29 + 4 unequal charges on the sphere S³ with the Yukawa repulsion exp(−2r)/r

33 classical particles lie on the unit sphere in ℝ⁴: 29 of kind A with charge q = 1 and 4 of kind B with charge q = 4. A pair at chord distance r has the energy qq′ times exp(−2r)/r. Enclose the lowest total energy E₀.

Bounds are rounded outwards (lower ones down, upper ones up). Unless stated otherwise, gaps come from the printed bounds.

Write exp(−2r)/r as f(t), with t = x·y = 1 − r²/2. The zonal polynomials of S³ are P₁ = t, P₂ = (4t² − 1)/3, P₃ = 2t³ − t, P₄ = (16t⁴ − 12t² + 1)/5, … By the addition theorem, Σ_ij z_i z_j P_k(t_ij) ≥ 0 for any weights z.

First take z = q. Then any h = Σ c_k P_k ≤ f with c₁, c₂, … ≥ 0 gives E₀ ≥ [2025c₀ − 93h(1)]/2, as Σq = 45 and Σq² = 93. That is the Delsarte–Yudin problem for M = 675/31 ≈ 21.774 equal particles. If their low multipoles vanished, a particle's partners would have Σ t^j = M⟨t^j⟩ − 1, with the uniform average ⟨t^j⟩, that is −1, 4.4435, −1, 1.7218, −1, 0.7011, … The best h of degree m touches f at the nodes t of their Gauss or Radau rule, with weights w, and proves 46.5 Σ w f. The table uses the unrounded t and w.
m | t (w) | f(t) | lower bound
1 | −0.048 (20.77) | 0.03817 | 36.8
2 | −1 (3.93), 0.174 (16.84) | 0.009158, 0.05953 | 48.2
3 | −0.551 (9.46), 0.372 (11.32) | 0.01676, 0.09496 | 57.33
4 | −1 (1.17), −0.387 (10.11), 0.430 (9.49) | 0.009158, 0.02146, 0.1108 | 59.49
5 | −0.882 (2.09), −0.331 (9.58), 0.441 (9.1) | 0.01065, 0.02346, 0.1141 | 59.77

A single h touches f at the same t for all pairs, whatever their charges. Instead give pairs of the kinds a and b their own h_ab = c_ab + Σ G_k[a, b] P_k ≤ f. If the matrices G_k are positive semidefinite, each multipole term T_k = ½ Σ_ij q_i q_j G_k[a_i, a_j] P_k(t_ij) is nonnegative, and E is a constant plus Σ_pairs qq′(f − h_ab) + Σ T_k. A certificate of degree 4, checked in interval arithmetic, is
h_AA = 0.08545 + 0.1816 P₁ + 0.179 P₂ + 0.1269 P₃ + 0.0532 P₄
h_AB = 0.07878 + 0.1485 P₁ + 0.1278 P₂ + 0.0698 P₃ + 0.0199 P₄
h_BB = 0.07025 + 0.1215 P₁ + 0.0913 P₂ + 0.0384 P₃ + 0.0075 P₄
The G_k pass an exact positivity test, with determinants 1.2×10⁻⁵, 9.9×10⁻⁶, 9.2×10⁻⁷, 3.0×10⁻⁶. The constant is qq′c_ab for each pair, less ½q² Σ_k G_k[a, a] for each particle:
E₀ ≥ 406 × 0.08545 + 464 × 0.07878 + 96 × 0.07025 − 14.5 × 0.5407 − 32 × 0.2587 = 61.87207.

Semidefinite programs give the best certificates. The middle columns are the dual optimum's nearest shell with at least 0.05 partners, as t (partners), and are uncertified.
degree | A around A | A around B | B around B | lower bound | seconds
1 | −0.002 (28) | −0.069 (29) | −0.138 (3) | 37.0 | 0.05
2 | 0.243 (23.11) | 0.141 (22.2) | 0.028 (3) | 48.8 | 0.07
4 | 0.564 (11.18) | 0.353 (14.85) | 0.145 (1.92) | 61.93 | 0.1
5 | 0.618 (8.77) | 0.384 (13.79) | 0.133 (2.03) | 63.545 | 0.2
7 | 0.629 (7.61) | 0.427 (13.45) | 0.201 (0.71) | 64.153 | 0.3
12 | 0.63 (7.71) | 0.428 (12.85) | 0.202 (1) | 64.163 | 0.5
20 | 0.63 (7.71) | 0.428 (12.81) | 0.202 (1.02) | 64.163 | 0.8

The best of 800 numerical descents has its nearest pairs in these ranges (up to four in a row).
pairs | t (partners) | energy of all such pairs
A around A | 0.73 to 0.43 (8.55), 0.3 to 0.18 (1.86), 0.12 to −0.27 (10.97), −0.35 (0.41) | 35.203
A around B | 0.47 to 0.37 (9), −0.04 (0.75), −0.16 to −0.26 (7.5), −0.34 (1.5) | 23.040
B around B | 0.21 to 0.2 (3) | 6.140
So 64.163 ≤ E₀ ≤ 64.383. Relative to the correlation energy (the 55.62 saved over random positions), the gap is 8.3% with a single h of degree 5, and with matrices 49% at degree 1, 28% at 2, 4.4% at 4, 1.5% at 5, 0.41% at 7, 0.40% at 12 and 0.40% at 20.

From unrounded values, the last gap comes from f − h on AA pairs (36%), T₇ (22%), T₆ (12%), f − h on AB pairs (10%) and other terms, each no larger (20% in all). In the degree-20 certificate, the top eigenvectors of G₁, G₂, …, times the charges, weight a B 3.06, 2.53, 1.83, 0.96, −0.03, −1.13, −2.4 times as much as an A, against the charge ratio 4.